The magnetization curve of a spin-(½, ½, 5/2) Heisenberg strip with three sites, one triangle and one pentagon per cell

Each cell n ∈ ℤ has spins aₙ, bₙ and cₙ of lengths ½, ½ and 5/2 (ħ = 1), and

H = H₀ − h Sᶻ_total, with H₀ = Σₙ [aₙ·bₙ + aₙ·cₙ + cₙ·aₙ₊₁ + bₙ·bₙ₊₁ + cₙ·cₙ₊₁].

Bound M, the ground state's Sᶻ per cell, for h ≥ 0.

Bounds on energies, M and h are rounded outwards (lower ones down, upper ones up). Widths come from the printed bounds.

Let e(h) be the ground-state energy per cell. At h = 8, the translates of

K = a₂·b₂ + a₂·c₂ + c₁·a₂ + b₁·b₂ + c₁·c₂ − 8 aᶻ₂ − 4 bᶻ₁ − 4 bᶻ₂ − 4 cᶻ₁ − 4 cᶻ₂

add up to H. The lowest sectors of K begin at −18.75 for total Sᶻ = 5/2 (28 states), −20.25 for 7/2 (20), −20.75 for 9/2 (12), −20.25 for 11/2 (5) and −18.75 for 13/2 (1). So e(8) ≥ −20.75.

Below, L ≤ e comes in the same way from clusters of up to eight spins, with optimized weights. These are separate certificates, which are not printed, and L(8) = −20.407 improves on the bound from K. A matrix-product state with ⟨H₀⟩ ≤ ε and magnetization m (both rounded safely) gives e ≤ U = ε − hm, rounded up. Reversing all spins shows that M ≥ 0 for h > 0. A ground state at h is a trial state at h′, so (h′ − h)M ≤ U(h) − L(h′), and the best h′ on each side gives the last column. A cluster certificate proves M = 3.5 for h > 11.001.

h | ε | m | U | L | proved M
0 | −8.2036 | 0 | −8.2036 | −8.706 | within ±0.67
1 | −7.8891 | 0.5 | −8.3891 | −8.992 | 0 to 1.05
2 | −7.3953 | 0.8046 | −9.0045 | −9.54 | 0.14 to 1.48
3 | −5.9696 | 1.3868 | −10.13 | −10.483 | 0.59 to 1.82
4 | −5.1101 | 1.6324 | −11.6397 | −11.993 | 1.15 to 2.05
5 | −3.9982 | 1.8795 | −13.3957 | −13.753 | 1.45 to 2.26
6 | −2.6256 | 2.129 | −15.3996 | −15.727 | 1.70 to 2.51
7 | −0.9884 | 2.3808 | −17.654 | −17.914 | 1.95 to 2.75
8 | 0.9193 | 2.6352 | −20.1623 | −20.407 | 2.24 to 2.97
9 | 3.1084 | 2.8927 | −22.9259 | −23.137 | 2.51 to 3.16
10 | 5.6165 | 3.1566 | −25.9495 | −26.084 | 2.81 to 3.31
11 | 9.25001 | 3.5 | −29.24999 | −29.25001 | 3.16 to 3.5
12 | 9.25 | 3.5 | −32.75 | −32.75 | 3.5

The trial magnetization rises at every step of this grid until it saturates.

At h = 6, the rows 4 and 8 give (−11.993 + 15.3996)/2 ≤ M ≤ (−15.3996 + 20.407)/2. That interval depends on the cluster (a run of sites in the order a₁, b₁, c₁, a₂, …) as follows.

best of up to three clusters of each length, by the sum of both L | L(4) | L(8) | M(6) | width, as a part of saturation | time
b₁…c₂ | −12.75001 | −20.75 | 1.32 to 2.68 | 39% | 0.08 s
a₁…c₂ | −12.75001 | −20.75001 | 1.32 to 2.68 | 39% | 0.2 s
c₁…c₃ | −11.993 | −20.407 | 1.70 to 2.51 | 23% | 0.8 s

The rounded table can't prove an exactly flat plateau, but it limits how wide one can be. A state of magnetization M has ⟨H₀⟩ ≥ L + hM for every row of the first table. To be a ground state it must lie at or below every trial energy, which is possible only between the fields listed here for chosen values of M.

M | ⟨H₀⟩ ≥ | lowest h | highest h
1/2 | −8.492 | 0 | (−5.9696 + 8.492)/(1.3868 − 0.5) ≤ 2.85
3/2 | −5.983 | (−5.983 + 7.3953)/(1.5 − 0.8046) ≥ 2.03 | (−3.9982 + 5.983)/(1.8795 − 1.5) ≤ 5.24
5/2 | −0.407 | (−0.407 + 2.6256)/(2.5 − 2.129) ≥ 5.98 | (3.1084 + 0.407)/(2.8927 − 2.5) ≤ 8.96